Electrons at fillings 1/6, 2/7 and 1/2 of graphene's N = 1 Landau level, above a metal gate

Spin-polarized electrons on the infinite plane are confined to graphene's N = 1 Landau level, with ν particles per flux quantum. Lengths are in magnetic lengths ℓ, and energies in e²/ℓ. A metal plane at distance 1 gives each charge an opposite image. The pair potential is v(r) = 1/r − 1/√(r² + 4), with transform v̂(k) = 2π(1 − exp(−2k))/k. The level's form factor is F = 1 − (1/4)x, with x = k². We bound ε, the least interaction energy per particle less the uniform mean field, in this projected model.

Bounds are rounded outwards: lower ones and their terms down, and upper ones (the trial states' energies) up. Gaps and percentages come from the printed numbers.

The guiding centres Rⱼ have a structure factor s = ⟨|Σⱼ exp(ik·Rⱼ)|²⟩/N ≥ 0, averaged over angles and without the mean density's peak. Write x = k² and [f] = ∫s f exp(−x/2) dx. A particle has on average aₘ = 2ν − 2(−1)ᵐ + [Lₘ] ≥ 0 partners of relative angular momentum m, with Laguerre's Lₘ(x). The statistics make aₘ = 0 for even m. With U = (1 − (1/4)x)² v̂/(4π), ε = ε₀ + [U]/2, where ε₀ = −½∫U exp(−x/2) dx = −0.24314, rounded down. Since s ≥ 0, any W ≤ U has [W] ≤ [U]. A certificate is a W whose moment the constraints bound from below. Interval arithmetic proves each inequality for all x > 0.

Those are the pair constraints. For three-fermion operators O, ⟨O†O + OO†⟩ ≥ 0 gives matrix conditions on the same unknowns. T2 is for a pair with odd m and a hole with angular momentum j about it, up to some m + j. Its diagonal is aₘ/4 + [ψ] ≥ 1, where ψ = 2(i!/(i + l)!) xˡ Lᵢ⁽ˡ⁾(x)² exp(−x/2), i = min(m, j) and l = |m − j|. T1 is for three particles, up to some total angular momentum, and starts with 3a₁ + a₃ ≥ 16 − 16/(3ν).

ν = 1/6.
W = 0.264L₀ + 0.124L₁ + 0.055L₂ + 0.013L₃ = 0.456 − 0.273x + 0.094x²/2 − 0.013x³/6 ≤ U

x | 0.5 | 1 | 1.6 | 4 | 7.4 | 10 | 15
U | 0.4098 | 0.2432 | 0.1310 | 0 | 0.1322 | 0.3551 | 0.9759
W | 0.3310 | 0.2278 | 0.1306 | −0.0227 | 0.1315 | 0.2593 | −0.3765

So [W] = 0.364 − 0.912ν + 0.124a₁ + 0.013a₃, and ε ≥ −0.24314 + 0.10600 = −0.13714.

ν = 2/7.
W = 0.2506L₀ + 0.113L₁ + 0.0519L₂ + 0.0118L₃ + 0.0026L₄ + 0.0004L₅ = 0.4303 − 0.2646x + 0.1069x²/2 − 0.0262x³/6 + 0.0046x⁴/24 − 0.0004x⁵/120 ≤ U

x | 0.5 | 1 | 2.2 | 4 | 7.8 | 10 | 15 | 20.1
U | 0.4098 | 0.2432 | 0.0647 | 0 | 0.1610 | 0.3551 | 0.9759 | 1.807
W | 0.3108 | 0.2150 | 0.0647 | −0.0067 | 0.1593 | 0.3460 | 0.9219 | 1.595

So [W] = 0.3598 − 0.8606ν + 0.113a₁ + 0.0118a₃ + 0.0004a₅, and ε ≥ −0.24314 + 0.05695 = −0.18619.

ν = 1/2. Use T2 for m = 1 and j = 4, with ψ = (1/12)x³(4 − x)² exp(−x/2). The optimum with pair constraints alone violates it, with a₁/4 + [ψ] = 0.576.
W = 0.306L₀ + 0.17875L₁ + 0.073L₂ + 0.056L₃ + 0.019L₄ − 0.002L₆ + 0.043ψ = 0.63075 − 0.55675x + 0.325x²/2 − 0.092x³/6 − 0.011x⁴/24 + 0.012x⁵/120 − 0.002x⁶/720 + 0.043ψ ≤ U

x | 0.5 | 1 | 2.4 | 5 | 7 | 10 | 18.9
U | 0.4098 | 0.2432 | 0.0493 | 0.0138 | 0.1058 | 0.3551 | 1.596
W | 0.3953 | 0.2404 | 0.0490 | 0.0122 | 0.0241 | −0.5120 | 1.127

So [W] ≥ 0.03341 + 0.043(a₁/4 + [ψ] − 1) + 0.056(3a₁ + a₃ − 16/3), and ε ≥ −0.24314 + 0.01670 = −0.22644.

Upper bounds come from Hartree–Fock states. Uniform occupation gives νε₀, and each density wave adds its direct energy less its exchange. Each crystal starts as named and is iterated towards self-consistency, which changes its pattern where marked.

State | ν = 1/6 | ν = 2/7 | ν = 1/2
uniform occupation | −0.0405 | −0.0694 | −0.1215
stripes | −0.1017 (period 4.8) | −0.1419 (period 4.2) | −0.1812 (period 3.9)
triangular Wigner crystal | −0.1202 | −0.1636 | −0.1872
triangular crystal of 2-particle bubbles | −0.1127 (relaxed to a honeycomb) | −0.1121 | −0.1780
triangular crystal of 3-particle bubbles | – | −0.1476 (relaxed to another pattern) | −0.1624

Optimized lower bounds follow, first from the pair constraints up to a given m, and last with one group of them left out.

Constraints | ν = 1/6 | ν = 2/7 | ν = 1/2 | Time
s ≥ 0 alone | −0.2432 | −0.2432 | −0.2432 | –
m ≤ 1 | −0.2021 | −0.2247 | −0.2432 | 0.04 s
m ≤ 3 | −0.1369 | −0.1872 | −0.2432 | 0.04 s
m ≤ 5 | −0.1274 | −0.1860 | −0.2432 | 0.07 s
m ≤ 7 | −0.1253 | −0.1855 | −0.2388 | 0.06 s
m ≤ 11 | −0.1249 | −0.1852 | −0.2386 | 0.07 s
m ≤ 15 | −0.1249 | −0.1850 | −0.2386 | 0.1 s
m ≤ 19 | −0.1248 | −0.1850 | −0.2386 | 0.1 s
pairs and T1 to 15 | −0.1248 | −0.1850 | −0.2223 | 0.3 s
pairs and T2 to 4 | −0.1248 | −0.1850 | −0.2369 | 0.1 s
pairs and T2 to 10 | −0.1248 | −0.1803 | −0.2167 | 0.3 s
pairs and T1 to 15 and T2 to 16 | −0.1246 | −0.1789 | −0.2156 | 1.3 s
m ≤ 19 without the statistics' zeros | −0.1249 | −0.1856 | −0.2413 | –
m ≤ 19 without aₘ ≥ 0 | −0.2359 | −0.2369 | −0.2388 | –

With gaps relative to the best trial state's gain over uniform occupation:
At ν = 1/6, −0.1246 ≤ ε ≤ −0.1202 (5.5%); T1 and T2 close 4.3% of the gap that pairs leave.
At ν = 2/7, −0.1789 ≤ ε ≤ −0.1636 (16%); T1 and T2 close 29% of the gap that pairs leave.
At ν = 1/2, −0.2156 ≤ ε ≤ −0.1872 (43%); T1 and T2 close 45% of the gap that pairs leave.

The first amplitudes at the relaxations' optima are uncertified, and 0 means under 0.0005.

m | 1 | 3 | 5 | 7
pseudopotential Vₘ | 0.191 | 0.0561 | 0.0252 | 0.0148
ν = 1/6: aₘ with pair constraints | 0 | 0 | 0 | 0
with T1 and T2 | 0 | 0 | 0 | 0
in the best trial state | 0.002 | 0.05 | 0.29 | 0.81
ν = 2/7: aₘ with pair constraints | 0 | 0 | 2.73 | 3.58
with T1 and T2 | 0 | 0.52 | 2.62 | 1.26
in the best trial state | 0.13 | 0.90 | 1.80 | 1.74
ν = 1/2: aₘ with pair constraints | 0.17 | 4.62 | 1.63 | 0
with T1 and T2 | 0.71 | 3.20 | 2.04 | 1.26
in the best trial state | 1.17 | 2.58 | 1.99 | 1.50